A donor near a hard surface in a strong magnetic field

A unit charge sits at the origin, and the electron is kept to −0.5 < z by a hard wall, with no image forces. In effective atomic units the nonrelativistic electron has H = ½(p + A)² − 50 − 1/r, with A = 50(−y, x, 0), so B = 100, and the lowest Landau level is at 0. In the 3D continuum, enclose E, the lowest level with L_z = −2.

Bounds, including those on constants and percentages, are rounded outwards (lower ones down, upper ones up), as are the least and greatest depths; even an exact value may get a small safety margin. Gaps and percentages come from the printed numbers.

The Landau level n costs 100n. Let Vₙ(z) be the attraction's element between levels 0 and n. A unit charge at the origin has V₀ = √50·[(3 − 4ζ² + 4ζ⁴)g + 6ζ − 4ζ³]/8, with ζ = √50·|z| and g = √π exp(ζ²) erfc ζ. That peaks at (3/8)√(50π) ≤ 4.7, where (Vₙ/V₀)² = 1/12, 3/128 and 5/512 for n = 1, 2, 3, and falls as 1/|z| − 0.03/|z|³. On n ≥ 1, a computed matrix norm gives 1/r ≤ 0.53n√B, so the attraction uses at most 0.53/√100 ≤ 0.054 of those levels' cost. Completing the square on them puts E between the lowest levels of the 1D wells V₀ and
  W = V₀ + Y/0.946,  Y = Σ Vₙχₙ over all n ≥ 1.
Freezing z gives χₙ = Vₙ/(100n), and Schur's test allows the smoothed χₙ = (100n + ½p_z²)⁻¹Vₙ, taken on the whole line. The table's Y is summed from unrounded Vₙ.
z | axial attraction | V₀ | V₁ | V₂ | frozen Y | smoothed Y
0 | ∞ | 4.70 | 1.36 | 0.72 | 0.022 | 0.018
0.05 | 20.0 | 4.53 | 1.22 | 0.60 | 0.017 | 0.015
0.1 | 10.0 | 4.14 | 0.946 | 0.41 | 0.010 | 0.0095
0.2 | 5.00 | 3.29 | 0.506 | 0.15 | 0.0027 | 0.0030
0.4 | 2.50 | 2.15 | 0.154 | 0.024 | 2.4e-4 | 2.9e-4
1 | 1.00 | 0.972 | 0.0155 | 5.8e-4 | 2.4e-6 | 2.5e-6
4 | 0.250 | 0.250 | 2.69e-4 | 7.1e-7 | 7.2e-10 | 7.2e-10

The nodes of u″ = −q²u, q² = 2(depth + ε), count the levels below ε. Take ε = −1.61 with the frozen W's greatest depth in each step, and ε = −1.13 with V₀'s least. Start from u(−0.5) = 0, and carry q and u′/u unrounded.
z | greatest | q | final u′/u | least | q | final u′/u
−0.5 to −0.24 | 3.01 | 1.67 | 3.60 | 1.8 | 1.16 | 3.73
−0.24 to −0.14 | 3.8 | 2.09 | 2.31 | 2.99 | 1.93 | 2.43
−0.14 to −0.07 | 4.41 | 2.37 | 1.65 | 3.78 | 2.30 | 1.76
−0.07 to 0.03 | 4.73 | 2.50 | 0.864 | 4.38 | 2.55 | 0.926
0.03 to 0.1 | 4.66 | 2.47 | 0.408 | 4.13 | 2.45 | 0.471
0.1 to 0.15 | 4.16 | 2.26 | 0.149 | 3.7 | 2.27 | 0.208
0.15 to 0.21 | 3.72 | 2.05 | −0.105 | 3.21 | 2.04 | −0.0419
0.21 to 0.27 | 3.23 | 1.80 | −0.302 | 2.8 | 1.83 | −0.244
0.27 to 0.35 | 2.82 | 1.56 | −0.509 | 2.36 | 1.57 | −0.450
0.35 to 0.44 | 2.38 | 1.24 | −0.679 | 1.99 | 1.31 | −0.632
0.44 to 0.54 | 2.01 | 0.894 | −0.815 | 1.68 | 1.05 | −0.792
0.54 to 0.7 | 1.7 | 0.424 | −0.970 | 1.34 | 0.648 | −0.985
0.7 to 0.9 | 1.36 | 0.707i | −1.08 | 1.07 | 0.346i | −1.20
0.9 to 1.2 | 1.08 | 1.03i | −1.12 | 0.814 | 0.795i | −1.56
Beyond 1.2 the depths 0.818 and 0 add a node if u′/u < −1.26 and −1.50. With 0 and 1 nodes, −1.61 ≤ E ≤ −1.13.

With fine steps, and χ₁ to χ_N smoothed and used in the trial f(z)(|0⟩ + Σχₙ|n⟩):
N | lower | upper | gap/binding | seconds
0 | −1.3948 | −1.3904 | 0.32% | 0.2
1 | −1.39442 | −1.39351 | 0.065% | 0.3
3 | −1.39438 | −1.39391 | 0.034% | 0.2
10 | −1.39438 | −1.39396 | 0.030% | 0.2
40 | −1.39438 | −1.39396 | 0.030% | 0.2
Relative gaps use the electron's binding energy at the best upper bound, 1.39396. The adiabatic approximation, which keeps V₀ alone, has its level between −1.39056 and −1.39045. So the fine steps account for a gap of at most 0.0079%, and that approximation misses between 0.24% and 0.29% of the binding.

The adiabatic state has ⟨V₀⟩ ≈ 2.52, ⟨z⟩ ≈ 0.43 and √⟨z²⟩ ≈ 0.641 (uncertified), and rms distance from the axis √(6/100) ≈ 0.245.

Varying L_z:
L_z | lower | upper
0 | −2.981 | −2.969
−1 | −1.8011 | −1.7998
−2 | −1.39438 | −1.39396
−3 | −1.17880 | −1.17857
−4 | −1.04210 | −1.04194
−5 | −0.94625 | −0.94613